Sturmian bounds for He₂H₆⁹⁺ as a bicapped trigonal antiprism

Nuclei 1–3 (charge 1) are at height z = 0.36, 0.36 from the z axis, at azimuths 0°, 120° and 240°; nuclei 4–6 (charge 1) are at height z = −0.36, 0.36 from the z axis, at azimuths 60°, 180° and 300°; nucleus 7 (charge 2) is at (0,0,0.84); nucleus 8 (charge 2) is at (0,0,−0.84). They are held fixed. An electron in ℝ³, at distances r₁, …, r₈ from them, has H = −½Δ − 1/r₁ − … − 1/r₆ − 2/r₇ − 2/r₈ in atomic units. We enclose its ground energy E.

Bounds are rounded outwards (lower ones down, upper ones up), and the ratios Mv/v up for E's lower bound and down for its upper one. Gaps and percentages of −E come from the printed bounds.

The point group D₃d makes the sites within {1–6} and {7,8} equivalent. The table gives the distances Rᵢⱼ, the potential of the other charges Zⱼ, and ⟨H⟩ (rounded up) in each nucleus's own 1s orbital. Distances, overlaps and matrices are shown rounded, but used unrounded.
site | to 1 | to 2 | to 3 | to 4 | to 5 | to 6 | to 7 | to 8 | Σ Zⱼ/Rᵢⱼ | 1s energy
1 | 0 | 0.624 | 0.624 | 0.805 | 1.02 | 0.805 | 0.6 | 1.25 | 11.6 | −7.55
7 | 0.6 | 0.6 | 0.6 | 1.25 | 1.25 | 1.25 | 0 | 1.68 | 8.59 | −9.52
Site 7 gives E ≤ −9.52, and merging all 10 units of charge gives E ≥ −50.

In the inner product of −½Δ + k²/2, k/rᵢ = Σₙ Pᵢₙ/n, where Pᵢₙ projects on the n² Sturmians of shell n about site i (hydrogen orbitals, all with exponent k). So H ≥ −k²/2 exactly when K = Σ ZᵢPᵢₙ/n is at most k (Birman–Schwinger). Past shell N, replacing 1/n by 1/(N+1) raises K and gives a lower bound on E, while replacing it by 0 gives an upper bound. As Σₙ Pᵢₙ = 1, either leaves a finite matrix.

For N = 1, K ≤ 5 + ½Σ ZᵢPᵢ₁, and that sum's nonzero eigenvalues are those of Mᵢⱼ = S(Rᵢⱼ)Zⱼ, with the overlap S(R) = (1+kR)e^(−kR). For a positive v, the top one lies between the least and greatest (Mv)ᵢ/vᵢ (Collatz–Wielandt). At k = 6.1, S(0.6) = 0.120, S(0.624) = 0.107, S(0.805) = 0.044, S(1.02) = 0.014, S(1.25) = 0.0041 and the rest are under 0.0005. Here are M, with its columns summed over equivalent sites, and a v:
M | 1–6 | 7,8 | v | Mv/v
1 | 1.316 | 0.248 | 1 | 1.812
7 | 0.372 | 2.001 | 2 | 2.187
So K ≤ 5 + 2.187/2 ≤ 6.1, and E ≥ −18.605.
For the upper bound, K ≥ Σ ZᵢPᵢ₁. At k = 3.35, S(0.6) = 0.403, S(0.624) = 0.382, S(0.805) = 0.249, S(1.02) = 0.146, S(1.25) = 0.078 and S(1.68) = 0.024. Here are M, with its columns summed over equivalent sites, and a v:
M | 1–6 | 7,8 | v | Mv/v
1 | 2.409 | 0.963 | 1 | 3.372
7 | 1.444 | 2.048 | 1 | 3.492
So K reaches 3.372 ≥ 3.35, and E ≤ −5.61125.

More shells, with k tuned, give these bounds in interval arithmetic. Only functions invariant under D₃d are needed, as the ground state is positive.
N | functions | tail 10/(N+1) | lower | upper | gap/(−E) | time
1 | 2 | 5 | −18.4 | −5.7 | 104% | 20 ms
2 | 7 | 10/3 | −13.4 | −9.1 | 35% | 10 ms
3 | 16 | 5/2 | −12.5 | −11.1 | 11% | 10 ms
4 | 31 | 2 | −12.27 | −11.85 | 3.4% | 10 ms
6 | 83 | 10/7 | −12.200 | −12.122 | 0.64% | 20 ms
8 | 174 | 10/9 | −12.188 | −12.160 | 0.23% | 50 ms
12 | 514 | 10/13 | −12.1812 | −12.1728 | 0.069% | 0.3 s
16 | 1137 | 10/17 | −12.1795 | −12.1754 | 0.034% | 1.9 s
19 | 1841 | 1/2 | −12.1790 | −12.1763 | 0.022% | 5.0 s
From N = 12 to 19 the gap falls like N^−2.5. The upper bound passes site 7's −9.52 by N = 3. An uncertified Ritz calculation in 398 Gaussians gives −12.1777.

A cut only misprices the weight beyond it. Here, uncertified, are the N = 19 trial state's weights ⟨Pᵢₙ⟩ in percent, the Gaussians' ⟨1/rᵢ⟩ = −∂E/∂Zᵢ, and the same derivative of the N = 2 lower bound.
site | n=1 | 2 | 3 | 4 | 5 | n>5 | ⟨1/rᵢ⟩ | at N=2
1 | 21.5 | 40.5 | 25.7 | 8.4 | 2.0 | 1.9 | 1.64 | 1.84
7 | 14.8 | 25.7 | 27.5 | 17.6 | 8.4 | 6.0 | 1.36 | 2.11
So ⟨−½Δ⟩ ≈ −12.18 + 6×1.64 + 4×1.36 ≈ 3.1. Cutting only some sites from 12 shells to 2 drops the lower bound from −12.19 to −12.71 for {7,8} (4.3% of −E) and −12.55 for {1–6} (3.0%).

Changing the charge of {7,8}, at N = 12:
charge | E
0.5 | [−8.3651, −8.3624]
1 | [−9.5904, −9.5871]
1.5 | [−10.8577, −10.8530]
2 | [−12.1812, −12.1728]
2.5 | [−13.584, −13.566]
3 | [−15.104, −15.065]
E is concave in it, with slope −2⟨1/r₇⟩. So the chords from 2 to 1.5 and 2.5 prove 1.3 ≤ ⟨1/r₇⟩ ≤ 1.42.